Casimir bounds for spins 3/2 on a heptagonal trapezohedron

All 16 sites have spin s = 3/2. H = Σ J Sᵢ·Sⱼ over 28 bonds:
J = 3 on 1–15, 2–16, 3–15, 4–16, 5–15, 6–16, 7–15, 8–16, 9–15, 10–16, 11–15, 12–16, 13–15, 14–16
J = −1 on 1–2, 1–14, 2–3, 3–4, 4–5, 5–6, 6–7, 7–8, 8–9, 9–10, 10–11, 11–12, 12–13, 13–14
Bound E₀, the lowest of its 4.3×10⁹ energies, by splitting H into solvable pieces.

Bounds, including those in the coupled state's steps, are rounded outwards (lower ones down, upper ones up). Gaps, the slack and its shares come from the printed numbers.

If H is a sum of pieces, E₀ is at least the sum of their lowest eigenvalues. S(A) sums the spins on the sites A, so S(A)² = Σ s(s+1) + 2Σ Sᵢ·Sⱼ. Two such spins of sizes a and b, coupled to c (written a ⊗ b → c), have S(A)·S(B) = [c(c+1) − a(a+1) − b(b+1)]/2. Images are under the 28 symmetries generated by (2 14)(3 13)(4 12)(5 11)(6 10)(7 9) and (1 2 3 4 5 6 7 8 9 10 11 12 13 14)(15 16).

Minimizing each bond, E₀ ≥ −14×(3/2)×(3/2) − 14×3×(3/2)×(3/2 + 1) = −189. That would need S₁₅·S(1,3,5,7,9,11,13) = −7×3.75 = −26.25, below its minimum −17.25.

A star is a site with some of its neighbours. A linear program shares the couplings among stars:
  3 S₁₅·S(1,3,5,7,9,11,13) ≥ −3×(3/2)×(21/2 + 1) = −51.75; likewise S₁₆·S(2,4,6,8,10,12,14)
  −S₁·S₂ ≥ −(3/2)×(3/2) = −2.25 [14 images]
So E₀ ≥ −2×51.75 − 14×2.25 = −135. Bicliques such as S(1,3)·S(2,15) gain nothing.

Any state's mean energy bounds E₀ from above. A collinear state with 15, 16 down satisfies every bond and gives −14×6.75 − 14×2.25 = −126. In a coupled state Sᵢ acts as gᵢS(A) (projection theorem), with g = 1 at first. Joining A to B adds the energy K times the product S(A)·S(B), where K = Σ J gᵢgⱼ over the bonds between them:
  Align S(1,3,5,7,9,11,13) to 21/2: g = 1/7.
  Align S(2,4,6,8,10,12,14) to 21/2: g = 1/7.
  S(1,3,5,7,9,11,13) with S₁₅, 21/2 ⊗ 3/2 → 9: product (90 − 120.75 − 3.75)/2 = −17.25, K = 7×3×(1/7) = 3, energy −51.75; g scales by (120.75 − 17.25)/90 = 23/20 and −3/20.
  S(2,4,6,8,10,12,14) with S₁₆, 21/2 ⊗ 3/2 → 9: product (90 − 120.75 − 3.75)/2 = −17.25, K = 7×3×(1/7) = 3, energy −51.75; g scales by (120.75 − 17.25)/90 = 23/20 and −3/20.
  S(1,3,5,7,9,11,13,15) with S(2,4,6,8,10,12,14,16), 9 ⊗ 9 → 18: product (342 − 90 − 90)/2 = 81, K = −14×1×(23/140)×(23/140) = −529/1400, energy < −30.60.
So E₀ ≤ −2×51.75 − 30.60 = −134.10, with S = 18.

method | certified E₀ | relative gap to −134.2631
28 bonds | ≥ −189.00 | 41%
+ 296 stars | ≥ −135.00 | 0.55%
+ 14 bicliques | ≥ −135.00 | 0.55%
+ mixtures of S(A)², S(B)², S(A)·S(B) on pairs, ≤ 6 connected sites, stars or bicliques (<0.1 s) | ≥ −135.00 | 0.55%
SDP, ⟨O†O⟩ ≥ 0 for O linear in the spins (10 moments, <0.1 s) | ≥ −210.01 | 56%
SDP, O quadratic (329 moments, 0.5 s) | ≥ −134.2711 | 0.0060%
collinear | ≤ −126.00 | 6.2%
coupled | ≤ −134.10 | 0.12%
matrix-product state (59 multiplets kept, S = 18, 2 s) | ≤ −134.2631 | 0

Uncertified ⟨Sᵢ·Sⱼ⟩, averaged over images, in the matrix-product state (coupled state in brackets): 2.21 (2.19) on 1–2, −2.46 (−2.46) on 1–15. The last split's slack, −134.2631 + 135 = 0.7369, divides among its pieces by how far their means in that state (from unrounded correlations) exceed their minima:
piece | mean | minimum | share with images
−S₁·S₂ | −2.2065 | −2.25 | 83%
3 S₁₅·S(1,3,5,7,9,11,13) | −51.686 | −51.75 | 17%